Stark shift of HTeBr at 10 kV/cm

Treat HTeBr as a rigid rotor with principal axes a, b and c, ignoring nuclear spin. Its calculated dipole (B3LYP/def2-TZVPPD) is 1.65 D along the a axis and 0.16 D along the b axis. With no angular momentum about the field, a state is a function of the field's direction n = (x, y, z) in the frame (a, b, c). In GHz, with its rounded rotational constants, a coupling of 0.5034 per D·kV/cm and L = −i n×∇ on the unit sphere,

H = 183.1 L_x² + 1.611 L_y² + 1.597 L_z² − 8.31x − 0.81y.

Bound its lowest eigenvalue E, and how well 10 kV/cm orients the dipole. All claims are about this model, not about experiment.

Bounds, including derived ones and any figure marked "at least", are rounded outwards (lower ones down, upper ones up), and the field term's minimum is rounded down. Gaps and percentages come from the printed bounds.

The field term alone gives E ≥ −8.34939. To use the kinetic energy, take Barta's bound E ≥ min Hψ/ψ with ψ = exp(k·n). The linear part of this local energy is (3.208k_x − 8.31)x + (184.697k_y − 0.81)y, when k_z = 0, and the rest is −183.1(n×k)_x² − 1.611(n×k)_y² − 1.597(n×k)_z². Cancelling the linear part, with k ≈ (2.59, 0.00439, 0), proves E ≥ −10.82, worse than before. The better choice k = (1.34, 0.0043, 0) has

Hψ/ψ ≈ −4.0113x − 0.0158y − 3×10⁻⁵ x² + 0.0184xy − 2.8676y² − 2.8961z².

Add 2.897(x² + y² + z² − 1), which is zero, and complete the squares:

2.897(x + 0.003176y − 0.6923)² + 0.0294(y − 0.05207)² + 0.0009029z² − 4.2856.

Done in exact fractions, this gives E ≥ −4.286.

From above, k = (1.56, 0.004, 0) has |⟨n⟩| = coth 2|k| − 1/(2|k|) = 0.683395, with |k| = 1.56001, and energy (0.683395/1.56001)(1.604·1.56² + 92.3485·0.004² − 8.31·1.56 − 0.81·0.004). Hence E ≤ −3.969.

For a convergent ladder, keep the spherical harmonics up to J, and within the rest replace the field term by its minimum, about −8.34939. That lowers H and leaves only shell J + 1 coupled; higher shells lie above 1.597(J + 2)(J + 3) − 8.34939. At J = 0 the coupled levels solve E = −8.31²/[3(−5.141 − E)] − 0.81²/[3(176.348 − E)], the rest of shell 1 lies at 176.362, and the bound is the least of all these.

J | lower | Ritz (upper) | gap/|E| | time
0 | −8.1 | 0 | 203% | 5 ms
1 | −4.8 | −3.4 | 35% | 5 ms
2 | −4.012 | −3.960 | 1.3% | 5 ms
3 | −3.99336 | −3.99241 | 0.024% | 6 ms
4 | −3.9931390 | −3.9931308 | 0.00021% | 8 ms
5 | −3.9931377 | −3.9931376 | 2.5×10⁻⁶% | 8 ms

So the exponentials miss E by 7.3% from below and 0.60% from above, and the ladder passes them at J = 2 and J = 3. Second-order perturbation theory, −(8.31²/3.208 + 0.81²/184.697)/3 = −7.18, is too low by at least 3.1. Harmonic libration about the field, with quanta 5.164 and 7.445, gives half their sum less 8.34939, or −2.045, too high by at least 1.9. Taken alone, the dipole along a gives [−3.9924, −3.9923] and the dipole along b gives [−0.0011842, −0.0011841]; their sum is too low by at least 0.00034.

E is concave in the field, and its slope against the relative field is −√(8.31² + 0.81²)⟨cos⟩, for the angle between dipole and field. At 9.9 and 10.1 kV/cm it is at least −3.93625 and −4.05018, against at most −3.99313 midway. So (−3.93625 + 3.99313)/0.01 ≤ √(8.31² + 0.81²)⟨cos⟩ ≤ (−3.99313 + 4.05018)/0.01, and for HTeBr ⟨cos⟩ lies in [0.6812, 0.6833]. The last Ritz state has ⟨n⟩ = (0.685, 0.002, 0), uncertified, for a dipole along (0.995, 0.097, 0). The next eigenvalue of this H, 3.208 above E without a field, lies in [4.226506, 4.226509] by the last row's matrices, which is 8.21964 to 8.21965 above it.

Gaps and ratios use the printed bounds unless stated. Intermediate decimals and uncertified values are each rounded from full precision. The comparisons with E use the table's best bounds, which are tighter than the worked exponentials'.